Ground-state energy of soft matter in 6 dimensions with the Hertzian repulsion max(0, 1 − r/2.2)^(5/2)

Identical classical particles lie in 6 dimensions at mean density 1, with the pair energy v(r) = max(0, 1 − r/2.2)^(5/2). They may coincide. Bound e₀, the infimum of the energy per particle e over all periodic configurations, with any cell and any number of particles in it.

Bounds are rounded outwards (lower ones down, upper ones up). Unless stated otherwise, gaps come from the printed bounds, and shares of the gap are rounded so that they add up.

Poisson summation gives, for any smooth and rapidly falling radial h,
e = [ĥ(0) − h(0)]/2 + ½ Σ n (v − h)(r) + ½ Σ m ĥ(k),
where n is the mean number of partners at distance r, m ≥ 0 is the Bragg intensity at |k| > 0 (1 for each reciprocal vector of a lattice), and transforms use exp(−2πik·x). The first term is Cohn and Kumar's bound if h ≤ v and ĥ ≥ 0. Numerically v̂(0) = 11.752497, and v̂ dips to −0.00057 at k = 1.32, so h = v isn't allowed. The E₆* crystal has its first Bragg shell at 1.290, and putting that at the dip would take (1.290/1.32)⁶ = 0.87 particles per site.

The best trial crystal from a wider scan, and four of its rivals, with each pair on a site costing v(0) = 1. Both v and e use the unrounded r, and e covers all shells, with the tail bounded.
crystal | per site | first three r (n) on other sites | v(r) | e, at most
E₆* | 1 | 1.265 (54), 1.55 (72), 2.001 (432) | 0.118, 0.0475, 0.00247 | 5.4185
D₆* | 1 | 1.122 (12), 1.375 (64), 1.587 (60) | 0.168, 0.0862, 0.0409 | 5.4464
D₆⁺ | 1 | 1.225 (32), 1.414 (60), 1.871 (192) | 0.131, 0.0762, 0.00866 | 5.527
D₆ | 2 | 1.414 (120), 2 (504), 2.449 (1088) | 0.0762, 0.00249, 0 | 5.703
ℤ⁶ | 2 | 1.122 (24), 1.587 (120), 1.944 (320) | 0.168, 0.0409, 0.00461 | 5.708

A certificate of degree 3. With x = 0.5πr² and y = πk²/0.5, the transform takes x, x², x³ times e⁻ˣ to 3 − y, 12 − 8y + y², 60 − 60y + 15y² − y³ times 0.5^(−3) e⁻ʸ. So
h = (0.8 − 0.158x + 0.25x² − 0.034x³) e⁻ˣ has
ĥ = 0.5^(−3) (1.286 + 0.198y − 0.26y² + 0.034y³) e⁻ʸ.
Interval arithmetic proves h ≤ v and ĥ ≥ 0. It's nearly tight at r = 0.46 (v = 0.5563, h = 0.5550), r = 2.07 (v = 0.0008488, h = 0.0008296) and k = 0.86 (ĥ = 0.00026). With ĥ(0) = 10.288 it gives e₀ ≥ 4.74.

Higher degrees, verified in the same way, with the best of five widths. Gaps are relative to the correlation energy, 0.4577, by which the upper bound undercuts the 5.8762 of uncorrelated particles. The shells (uncertified) are the first with a weight over 0.001 in the relaxed optimum, the cheapest n, m ≥ 0 that obey Poisson's formula to that degree. No configuration need have them.
degree | x/πr² | r (n) | k (m) | lower bound | gap | seconds (for that width)
3 | 0.5 | 0.456 (14.9), 2.068 (1392) | 0.865 (74.4) | 4.775 | 141% | 0.05
7 | 0.5 | 1.329 (94.5), 2.044 (789), 2.8 (4451) | 0.847 (0.14), 1.357 (118) | 5.184 | 51% | 0.05
15 | 1 | 0.306 (1.19), 1.226 (42.1), 1.573 (82.2) | 0.847 (7.54), 1.312 (109) | 5.3654 | 12% | 0.06
27 | 1 | 0.339 (1.89), 1.236 (43.2), 1.583 (72.8) | 0.847 (10.8), 1.311 (122) | 5.3760 | 9.3% | 0.1
41 | 1.5 | 0.339 (1.91), 1.237 (43.1), 1.582 (72.4) | 0.847 (10.9), 1.311 (123) | 5.3763 | 9.2% | 0.2
So 5.3763 ≤ e₀ ≤ 5.4185.

The gap, from unrounded values, shell by shell in the best trial state:
shell | n or m | share of gap
r = 1.265 | 54 | 0.2%
r = 1.55 | 72 | 0.2%
r = 2.001 | 432 | 5.4%
k = 1.29 | 72 | 7.2%
k = 1.825 | 270 | 7.1%
k = 2.235 | 720 | under 0.1%
Farther shells supply 79.9%.

The last h also proves e₀ ≥ 5.80313ρ − 0.42683 at every density ρ.